Ising square pyramid of five spins with a uniform cavity mode

With Pauli matrices X, Y, Z, and no cut-off on the quanta, whose energy is the unit,
H = h + a†a + gV(a + a†), g = 0.3,
h = X₁ + X₂ + X₃ + X₄ + X₅ − 0.25(Z₁Z₂ + Z₁Z₃ + Z₁Z₄ + Z₁Z₅ + Z₂Z₃ + Z₂Z₅ + Z₃Z₄ + Z₄Z₅),
V = Z₁ + Z₂ + Z₃ + Z₄ + Z₅.
Enclose the lowest energy E.

Bounds are rounded outwards (lower ones down, upper ones up). Gaps come from the printed numbers.

h has the lowest level −5.158. With |A|² = A†A, dropping |a + gV|² leaves h − 0.09V² ≥ −6.160, where
V² = 5 + 2(Z₁Z₂ + Z₁Z₃ + Z₁Z₄ + Z₁Z₅ + Z₂Z₃ + Z₂Z₄ + Z₂Z₅ + Z₃Z₄ + Z₃Z₅ + Z₄Z₅).
The bound ignores the commutators
C = [h, V] = −2i(Y₁ + Y₂ + Y₃ + Y₄ + Y₅),
D = [V, C] = −4(X₁ + X₂ + X₃ + X₄ + X₅),
C†C = 20 + 8(Y₁Y₂ + Y₁Y₃ + Y₁Y₄ + Y₁Y₅ + Y₂Y₃ + Y₂Y₄ + Y₂Y₅ + Y₃Y₄ + Y₃Y₅ + Y₄Y₅).

Eigenstates have ⟨[H, Va]⟩ = ⟨(C − V)a − gV²⟩ = 0. Adding cg times this and its adjoint turns the square into |a + g(1 − c)V − gcC|², and leaves h − g²[(1 + c²)V² − c(1 − c)D + c²C†C]. Its lowest level, a lower bound on E for any c, is at least −6.055 at c = 0.1, −6.029 at 0.15, −6.022 at 0.2, −6.033 at 0.25 and −6.065 at 0.3 (near the best of eleven values tried, 20 ms in all). For c = 0.2 the operator is
h − 0.0936V² + 0.0144D − 0.0036C†C = −0.54 + 0.9424(X₁ + X₂ + X₃ + X₄ + X₅) − 0.0288(Y₁Y₂ + Y₁Y₃ + Y₁Y₄ + Y₁Y₅ + Y₂Y₃ + Y₂Y₄ + Y₂Y₅ + Y₃Y₄ + Y₃Y₅ + Y₄Y₅) − 0.4372(Z₁Z₂ + Z₁Z₃ + Z₁Z₄ + Z₁Z₅ + Z₂Z₃ + Z₂Z₅ + Z₃Z₄ + Z₄Z₅) − 0.1872(Z₂Z₄ + Z₃Z₅).

The adiabatic bound works with the coordinate q = (a + a†)/2 instead. The zero-point energy of an oscillator of frequency κ gives a†a ≥ (1 − κ²)q² − (1 − κ)/2, and what is left can be minimized at each q. The lowest level of h + 0.6qV is concave in q, so it lies above its chords, and its slope is at most 3 in size. At q = 0, ±0.25, …, ±1.75 it is at least −5.158, −5.308, −5.675, −6.158, −6.706, −7.295, −7.914, −8.554. With κ = 0.15 the worst piece is −4.35 − 2.356q + 0.9775q² − 0.425, at q ≈ 1.205, so E ≥ −6.195. A finer and wider grid gives −6.193 at κ = 0.15, and a coherent state at q = 1.1875 gives E ≤ −5.734.

Ritz gives −5.489 with 1 quantum, −5.654 with 2, −5.799 with 4 and −5.83354 with 8. From below, E ≥ x if every 32×32 pivot Fₙ = h + n − x − (n + 1)g²VFₙ₊₁⁻¹V is positive, where a completed square shows Fₙ ≥ n/2 for large n. With that and Ritz at 22 quanta, E is in [−5.8337749, −5.8337748] (70 ms). Relative to the shift from h's level (≈ 0.676) the gaps are 48% (square), 28% (commutator) and 53% (adiabatic).

uncertified means | h | V² | D | C†C
lowest level at c = 0 | −4.86 | 14.41 | 15.62 | 6.87
at c = 0.2 | −4.74 | 15.66 | 14.64 | 7.36
Ritz state, with ⟨a†a⟩ ≈ 1.1 | −4.48 | 16.19 | 13.39 | 15.97

As g varies, with the lower bounds on the left:
g | square | commutator (c) | adiabatic (κ) | E | coherent state
0.075 | −5.206 | −5.192 (0.25) | −5.199 (0.92) | [−5.181, −5.180] | −5.157
0.15 | −5.358 | −5.306 (0.25) | −5.336 (0.7) | [−5.256, −5.255] | −5.157
0.225 | −5.652 | −5.547 (0.25) | −5.622 (0.35) | [−5.426, −5.425] | −5.230
0.3 | −6.160 | −6.022 (0.2) | −6.193 (0.15) | [−5.834, −5.833] | −5.734
0.45 | −8.184 | −8.085 (0.1) | −8.436 (0.05) | [−7.972, −7.971] | −7.949
0.6 | −11.701 | −11.642 (0.05) | −12.066 (0.05) | [−11.579, −11.578] | −11.566